Entropy of a three-state model with exclusions up to second neighbours on the square lattice

Each site of the infinite square lattice is in one of the states a, b, c. Nearest neighbours may not form the pairs bc or cc, and diagonal neighbours may not form the pairs ab or bb, in either order. All allowed configurations have weight 1. Bound κ = lim Z^(1/N), where Z sums these weights on a rectangle of N sites with free boundaries. The entropy per site is ln κ.

Bounds are rounded outwards (lower ones down, upper ones up). Gaps and percentages come from the printed numbers.

Let λₙ and μₙ be the growth factors of Z per row on an open strip and on a cylinder, with rows of n sites. Building Z column by column instead uses a matrix S that is symmetric, because the weights are mirror symmetric. Rayleigh's principle for S, with half of a strip as trial vector, gives κ^(n−m) ≥ λₙ/λₘ for odd m < n, and tr Sⁿ gives κⁿ ≤ μₙ for even n (Calkin–Wilf).

Each growth factor is the top eigenvalue of a transfer matrix T. Rows equivalent under spatial symmetry form one class, as do those joined by a slash, which continue alike. Entry (i, j) sums the weights of all rows of class j that can follow one of class i. Rows that are forbidden, or that nothing can follow, are left out.

Strip of 1, on a, b, c: T = [1 1 1; 1 1 0; 1 0 0] has the characteristic factor x³ − 2x² − x + 1, so λ₁ ≈ 2.2470.
Strip of 2, on aa, ab, ac: T = [1 0 2; 0 0 1; 1 1 1] has the characteristic factor x² − 3x + 1, so λ₂ = (3 + √5)/2 ≈ 2.6180. Closing it changes nothing, so μ₂ = λ₂.
Strip of 3, on aaa, aab/bab/bac, aac, aba, aca, cac: T = [1 0 2 0 1 1; 0 0 0 0 1 0; 1 0 1 0 1 0; 0 0 0 0 0 1; 1 5 2 0 0 1; 1 0 0 1 1 0] maps (7, 2, 5, 1, 8, 4) to (29, 8, 20, 4, 31, 16), so 31/8 ≤ λ₃ ≤ 29/7. Numerically, λ₃ ≈ 3.9976.
Cylinder of 3, on aaa, aac: T = [1 3; 1 2], so μ₃ = (3 + √13)/2 ≈ 3.3028.
Strip of 4, on aaaa, aaab, aaac, aaba/abab/abac, aaca, acab, acac, baac, caac: T = [1 0 2 0 2 0 2 0 1; 0 0 0 0 1 0 1 0 0; 1 0 1 0 2 0 1 0 0; 0 0 0 0 0 0 1 0 0; 1 1 2 0 1 1 1 1 1; 0 0 0 0 1 1 1 0 0; 1 1 1 3 1 1 1 0 0; 0 0 0 0 1 0 0 0 0; 1 0 0 0 2 0 0 0 0] maps (41, 11, 28, 5, 35, 13, 29, 6, 19) to (244, 64, 168, 29, 210, 77, 172, 35, 111), so 29/5 ≤ λ₄ ≤ 210/35. Numerically, λ₄ ≈ 5.9575.
Cylinder of 4, on aaaa, aaab/abab/abac, aaac, acac: T = [1 0 4 2; 0 0 0 1; 1 0 3 1; 1 5 2 1] has the characteristic factor x⁴ − 5x³ − 6x² + 21x + 5, so μ₄ ≈ 5.3556.
Cylinder of 6, on aaaaaa, aaaaab/aaabac, aaaaac, aaabab/ababab/ababac, aaacac, aabaac, aacaac, abacac, acacac: T = [1 0 6 0 6 0 3 0 2; 0 0 0 0 1 0 0 0 1; 1 0 5 0 4 0 2 0 1; 0 0 0 0 0 0 0 0 1; 1 3 4 0 3 1 1 1 1; 0 0 0 0 1 0 0 0 0; 1 0 4 0 2 0 2 0 0; 0 0 0 0 1 0 0 1 1; 1 9 3 7 3 0 0 3 1] maps (116, 12, 86, 6, 72, 6, 61, 13, 71) to (1389, 143, 1027, 71, 863, 72, 726, 156, 850), so 71/6 ≤ μ₆ ≤ 156/13. Numerically, μ₆ ≈ 11.956.

Each eigenvalue lies between a Rayleigh quotient and the largest ratio (Tv)ᵢ/vᵢ of a positive vector (Collatz–Wielandt), and what follows uses those enclosures unrounded, or the exact values. The table takes the best m, and gives the least gap so far in ln κ over the entropy, Δ ≈ 0.412 per site.
n | m | κ ≥ | κ ≤ | gap/Δ | time
2 | 1 | 1.1651 | 1.6181 | 80% | <0.01 s
3 | 1 | 1.3338 | – | 47% | <0.01 s
4 | 3 | 1.4902 | 1.5213 | 5.0% | <0.01 s
5 | 3 | 1.5009 | – | 3.3% | <0.01 s
6 | 5 | 1.5080 | 1.5122 | 0.68% | <0.01 s
7 | 5 | 1.5091 | – | 0.50% | <0.01 s
8 | 7 | 1.50998 | 1.51068 | 0.11% | 0.05 s
9 | 7 | 1.51009 | – | 0.095% | 0.05 s
10 | 9 | 1.51019 | 1.51035 | 0.026% | 0.8 s
11 | 9 | 1.51020 | – | 0.024% | 0.6 s
12 | 11 | 1.510218 | 1.510258 | 0.0064% | 8 s

Parity matters here: λ₃/λ₂ = 1.527 exceeds κ and μ₃^(1/3) = 1.489 is below κ. In ln κ, the row n = 4 lies 3.2% of Δ below the best lower bound and 1.8% above the best upper one, whereas the naive λ₄^(1/4) = 1.562 lies 8.2% above the upper.

Altogether 0.412254 ≤ ln κ ≤ 0.412281. Averaging each interaction independently, like Pauling, gives κ ≈ 3 × (2/3)² × 4/9 = 0.59259, whose logarithm lies 227% of Δ below the lower bound.